Hyperradial lower bounds for the N–N–N trimer, with and without a three-body force

Three point particles, N–N–N (N is a nucleon with a spin-averaged force), are at rest in the continuum with no orbital angular momentum, symmetric in their positions. They have ħ²/2m = 20.735, and the model potential
v(r) = 1458 exp(−3.11r)/r − 578 exp(−1.55r)/r.
A three-body term W exp(−ρ²) depends on the hyperradius, ρ² = Σ|rᵢ − R|², where R is the centre of mass. Energies are in MeV and lengths in fm. Bound the ground-state energy E for W = −40, 0 and 10.

Bounds are rounded outwards (lower ones down, upper ones up), with Hall–Post levels rounded down and the K = 0 averages up. Gaps come from the printed numbers.

Pairs. With its coefficients rounded (the levels use them unrounded), an exact identity for the kinetic energy reads 27.65 (p₁₂² + p₁₃² + p₂₃²), with p₁₂ = (p₁ − p₂)/2 and likewise (Hall–Post). The pairs' lowest levels then give E ≥ 3 × (−3.77) = −11.31 for W ≥ 0, and a negative W can be added at its full depth.

The hyperradial bound. At fixed ρ, let U(ρ) be the lowest level of 20.735(ℒ² + 15/4)/ρ² + Σv, where the hyperangular Laplacian ℒ² is K(K + 4) on harmonics of degree K. Replacing that operator by U can only lower H, so E is above the lowest level of −20.735 d²/dρ² + U plus the three-body term. Truncating the harmonics would overestimate U. Instead, the harmonics left out lend their excess kinetic energy to the pairs, a share γ to each. With P the projector on those kept, v becomes the Schur complement [P(v + γ)⁻¹P]⁻¹ − γ, which underestimates U. Any fixed K fails far out. There one cuts a cap around each pair's collisions, with Neumann edges, and solves that pair alone, which holds for all larger ρ too. Below, the average over shapes is an uncertified overestimate of U, and the rest are lower bounds; a dash leaves it to the caps.
ρ | K = 0 average | K ≤ 6 | K ≤ 16 | K ≤ 36 | K ≤ 96 | caps
0.7 | 459.6 | 305.3 | 311.9 | 312.2 | 312.2 | −181.9
1 | 89.16 | 4.32 | 10.89 | 11.08 | 11.10 | −181.9
1.4 | −6.54 | −48.24 | −40.89 | −40.70 | −40.68 | −181.9
1.8 | −16.56 | −40.11 | −33.00 | −32.69 | −32.68 | −181.9
2.4 | −11.10 | −24.22 | −18.55 | −17.89 | −17.87 | −83.14
3.3 | −4.34 | – | −9.40 | −7.97 | −7.92 | −33.03
5 | −0.53 | – | −5.59 | −3.31 | −3.04 | −9.41
7 | 0.22 | – | – | −2.49 | −1.66 | −4.03
11 | 0.29 | – | – | – | −0.96 | −1.68
21 | 0.13 | – | – | – | – | −0.68
60 | 0.02 | – | – | – | – | −0.48
The well's bottom is at least −40.94, near ρ = 1.4. Concavity in v carries the bounds between grid points, and the radial problem uses a fine step function below them, or below the 15/4 term plus Σ min v where that is higher.

Lower bounds on E, each with its gap to the best upper bound (under Results), relative to that bound's size. Except for Hall–Post, a time covers only that row's new bounds on U, without the radial problem:
method | W = −40 | W = 0 | W = 10 | time
Hall–Post | −51.31 (432%) | −11.31 (37%) | −11.31 (43%) | 0.01 s
caps and min v | −122 (1164%) | −119 (1344%) | −118 (1388%) | 5.0 s
K ≤ 6 | −32.6 (238%) | −32.1 (290%) | −32.0 (303%) | 1.2 s
K ≤ 16 | −10.97 (14%) | −9.66 (17%) | −9.38 (18%) | 2.0 s
K ≤ 36 | −10.096 (4.6%) | −8.676 (5.3%) | −8.367 (5.5%) | 3.4 s
K ≤ 96 | −10.049 (4.1%) | −8.617 (4.6%) | −8.305 (4.7%) | 10 s
At W = 0 the hyperradial bound passes Hall–Post at K ≤ 16.

Temple's bound is not used, as ⟨H²⟩ was not available in closed form. Upper bounds ⟨H⟩ come from sums of correlated Gaussians, each timed from an already tuned start:
W | Gaussians | ⟨H⟩ | time
−40 | 16 | −9.649 | 0.9 s
−40 | 48 | −9.650 | 9.7 s
0 | 16 | −8.237 | 0.9 s
0 | 48 | −8.239 | 8.6 s
10 | 16 | −7.930 | 1 s
10 | 48 | −7.932 | 9.7 s

Results. The deepest pair is in [−0.4125, −0.4124]. For W = −40, −10.049 ≤ E ≤ −9.650 (the trial state's rms ρ is 2.73); a function of ρ alone reaches −0.97. For W = 0, −8.617 ≤ E ≤ −8.239 (the trial state's rms ρ is 2.91); a function of ρ alone reaches −0.68. For W = 10, −8.305 ≤ E ≤ −7.932 (the trial state's rms ρ is 2.96); a function of ρ alone reaches −0.62.